The Neumann gap of a polyomino of 21 squares

· · · A · ·
B · C D E F
G · · H I J
K L M N O P
Q R S T · U

With ∂ψ/∂n = 0 on the boundary of these 21 unit squares, the continuum −∇² has λ₁ = 0. Bound λ₂. How good are the upper bounds from its area and moments?

Bounds are rounded outwards (lower ones down, upper ones up). Widths and ratios come from the printed bounds.

Let m be the mean of ψ on a square. Over adjacent pairs, Σ(m − m′)² ≤ ∫|∇ψ|², and the variance within the squares is at most ∫|∇ψ|²/π². Adding the variances between and within them gives 1/λ₂ ≤ 1/a + 1/π², where a is the gap of the squares' graph Laplacian.

Dropping EI, FJ, IO, JP, KQ, LR and MS leaves a tree. Join every pair of squares by its path. By Cauchy–Schwarz, 21/a is at most the largest total length of the paths through one link.

link | smaller side | sizes | each side's summed distances to it | total length
HN | ACDEFHIJ | 8, 13 | 13, 31 | 8×13 + 13×13 + 8×31 = 521
MN | BGKLM | 5, 16 | 10, 37 | 5×16 + 16×10 + 5×37 = 425
DH | ACDEF | 5, 16 | 5, 47 | 5×16 + 16×5 + 5×47 = 395
LM | BGKL | 4, 17 | 6, 53 | 4×17 + 17×6 + 4×53 = 382
NT | QRST | 4, 17 | 6, 42 | 4×17 + 17×6 + 4×42 = 338
KL | BGK | 3, 18 | 3, 70 | 3×18 + 18×3 + 3×70 = 318
ST | QRS | 3, 18 | 3, 59 | 3×18 + 18×3 + 3×59 = 285
NO | OPU | 3, 18 | 3, 46 | 3×18 + 18×3 + 3×46 = 246
GK | BG | 2, 19 | 1, 88 | 2×19 + 19×1 + 2×88 = 233
RS | QR | 2, 19 | 1, 77 | 2×19 + 19×1 + 2×77 = 211
DE | EF | 2, 19 | 1, 65 | 2×19 + 19×1 + 2×65 = 187
OP | PU | 2, 19 | 1, 64 | 2×19 + 19×1 + 2×64 = 185
HI | IJ | 2, 19 | 1, 54 | 2×19 + 19×1 + 2×54 = 165
BG | B | 1, 20 | 0, 107 | 20 + 107 = 127
QR | Q | 1, 20 | 0, 96 | 20 + 96 = 116
EF | F | 1, 20 | 0, 84 | 20 + 84 = 104
PU | U | 1, 20 | 0, 83 | 20 + 83 = 103
IJ | J | 1, 20 | 0, 73 | 20 + 73 = 93
AD | A | 1, 20 | 0, 67 | 20 + 67 = 87
CD | C | 1, 20 | 0, 67 | 20 + 67 = 87

So a ≥ 21/521 and λ₂ ≥ 0.0401. The full Laplacian has the diagonal (1, 1, 1, 4, 3, 2, 2, 3, 4, 3, 3, 3, 3, 4, 3, 3, 2, 3, 3, 2, 1). With 0.103 taken off it, the pivots are 0.897, 0.897, 0.897, 1.67, 2.30, 1.46, 0.782, 2.09, 2.48, 1.39, 1.62, 2.28, 2.46, 2.70, 1.49, 0.460, 1.06, 0.612, −1.60, 5.25, 0.011. Only S's is negative, so a > 0.103 and λ₂ ≥ 0.101. From above, try a bilinear ψ with these corner values:

  ·   ·   · −12 −12   ·   ·
 23  23 −11 −11 −11 −11 −11
 21  22 −11 −10  −9 −10 −11
 18  16   9  −1  −6  −9 −10
 16  14   9   3  −2  −9 −10
 15  13   9   4   2 −10 −10

Summed from A to U, ∫|∇ψ|² = (6 + 16 + 4 + 16 + 16 + 4 + 132 + 276 + 52 + 12 + 48 + 226 + 424 + 246 + 190 + 6 + 30 + 124 + 184 + 120 + 4)/6 = 356, ∫ψ² = (4764 + 17830 + 4162 + 3790 + 3790 + 4162 + 13404 + 1650 + 2626 + 3606 + 9240 + 5296 + 1108 + 204 + 1612 + 3252 + 7584 + 4618 + 1498 + 168 + 3424)/36 = 8149/3 and ∫ψ = 5/2. Without its mean, ψ gives λ₂ ≤ 0.132. On triangles of diameter h, Crouzeix–Raviart elements with Liu's correction, and conforming linear ones, give these lower and upper bounds:

h | edges | lower | upper | width/upper | time
1 | 141 | 0.109 | 0.133 | 18% | 8 ms
1/2 | 534 | 0.1159 | 0.1249 | 7.2% | 20 ms
1/4 | 2076 | 0.1185 | 0.1221 | 2.9% | 40 ms
1/8 | 8184 | 0.1196 | 0.1210 | 1.2% | 0.4 s (also bounding λ₃ to λ₆)

From the picture's lower left corner, the centroid is (131/42, 29/14), the variances of x and y are 5435/1764 and 307/196, and their covariance is 46/147. So 4x + y, less its mean, gives λ₂ ≤ 0.319, which is 2.6 times the table's 0.1210. The disc of equal area (Szegő–Weinberger) gives 1.8412²π/21 ≤ 0.508, or 4.2 times.